Casimir bounds for spins 2 on a Möbius ladder with 7 rungs

All 14 sites have spin s = 2. H = Σ J Sᵢ·Sⱼ over 21 bonds:
J = 1 on 1–2, 1–14, 2–3, 3–4, 4–5, 5–6, 6–7, 7–8, 8–9, 9–10, 10–11, 11–12, 12–13, 13–14
J = −1 on 1–8, 2–9, 3–10, 4–11, 5–12, 6–13, 7–14
Bound E₀, the lowest of its 6.1×10⁹ energies, by splitting H into solvable pieces.

Bounds are rounded outwards (lower ones down, upper ones up). Gaps, the slack and its shares come from the printed numbers.

If H is a sum of pieces, E₀ is at least the sum of their lowest eigenvalues. S(A) sums the spins on the sites A, so S(A)² = Σ s(s+1) + 2Σ Sᵢ·Sⱼ. Two such spins of sizes a and b, coupled to c (written a ⊗ b → c), have S(A)·S(B) = [c(c+1) − a(a+1) − b(b+1)]/2. Images are under the 28 symmetries generated by (2 14)(3 13)(4 12)(5 11)(6 10)(7 9) and (1 2 3 4 5 6 7 8 9 10 11 12 13 14).

Minimizing each bond, E₀ ≥ −14×2×(2 + 1) − 7×2×2 = −112. That would need S₁·S(2,14) = −2×6 = −12, below its minimum −10.

A star is a site with some of its neighbours. A linear program shares the couplings among stars:
  0.5 S₁·S(2,14) ≥ −0.5×2×(4 + 1) = −5 [14 images]
  −S₁·S₈ ≥ −2×2 = −4; likewise S₂·S₉, S₃·S₁₀, S₄·S₁₁, S₅·S₁₂, S₆·S₁₃ and S₇·S₁₄
Pairs in several pieces get their full J: 2×0.5 = 1 on 1–2 (and pairs equivalent by symmetry). So E₀ ≥ −14×5 − 7×4 = −98. Bicliques such as S(1,7)·S(8,14) gain nothing.

Any state's mean energy bounds E₀ from above. A collinear state with 2, 4, 6, 9, 11, 13 down frustrates 1–14, 7–8 and gives −19×4 + 2×4 = −68. In a coupled state Sᵢ acts as gᵢS(A) (projection theorem), with g = 1 at first. Joining A to B adds the energy K times the product S(A)·S(B), where K = Σ J gᵢgⱼ over the bonds between them:
  Align S(1,8) to 4: g = 1/2, inner bonds −1×4 = −4.
  Align S(2,7,9,14) to 8: g = 1/4, inner bonds −2×1×4 = −8.
  Align S(3,10) to 4: g = 1/2, inner bonds −1×4 = −4.
  Align S(4,6,11,13) to 8: g = 1/4, inner bonds −2×1×4 = −8.
  Align S(5,12) to 4: g = 1/2, inner bonds −1×4 = −4.
  S(1,8) with S(2,7,9,14), 4 ⊗ 8 → 4: product (20 − 20 − 72)/2 = −36, K = 4×1×(1/4)×(1/2) = 0.5, energy −18; g scales by (20 − 36)/20 = −4/5 and 9/5.
  S(4,6,11,13) with S(5,12), 8 ⊗ 4 → 4: product (20 − 72 − 20)/2 = −36, K = 4×1×(1/4)×(1/2) = 0.5, energy −18; g scales by (72 − 36)/20 = 9/5 and −4/5.
  S(1,2,7,8,9,14) with S(3,10), 4 ⊗ 4 → 4: product (20 − 20 − 20)/2 = −10, K = 2×1×(9/20)×(1/2) = 0.45, energy −4.5; g scales by 1/2 and 1/2.
  S(1,2,3,7,8,9,10,14) with S(4,5,6,11,12,13), 4 ⊗ 4 → 0: product (0 − 20 − 20)/2 = −20, K = 2×1×(1/4)×(9/20) + 2×1×(9/40)×(9/20) = 0.4275, energy −8.55.
So E₀ ≤ −3×4 − 2×8 − 2×18 − 4.5 − 8.55 = −77.05, with S = 0.

method | certified E₀ | relative gap to −86.756
21 bonds | ≥ −112.000 | 29%
+ 56 stars | ≥ −98.000 | 13%
+ 7 bicliques | ≥ −98.000 | 13%
+ mixtures of S(A)², S(B)², S(A)·S(B) on pairs, ≤ 6 connected sites, stars or bicliques (<0.1 s) | ≥ −97.001 | 12%
SDP, ⟨O†O⟩ ≥ 0 for O linear in the spins (7 moments, <0.1 s) | ≥ −117.682 | 36%
SDP, O quadratic (194 moments, 0.4 s) | ≥ −87.463 | 0.81%
collinear | ≤ −68.000 | 22%
coupled | ≤ −77.050 | 11%
matrix-product state (80 multiplets kept, S = 0, 4 s) | ≤ −86.756 | 0

Uncertified ⟨Sᵢ·Sⱼ⟩, averaged over images, in the matrix-product state (coupled state in brackets): −4.28 (−3.50) on 1–2, 3.84 (4.00) on 1–8. The last split's slack, −86.756 + 98 = 11.244, divides among its pieces by how far their means in that state (from unrounded correlations) exceed their minima:
piece | mean | minimum | share with images
0.5 S₁·S(2,14) | −4.277 | −5 | 90%
−S₁·S₈ | −3.84 | −4 | 10%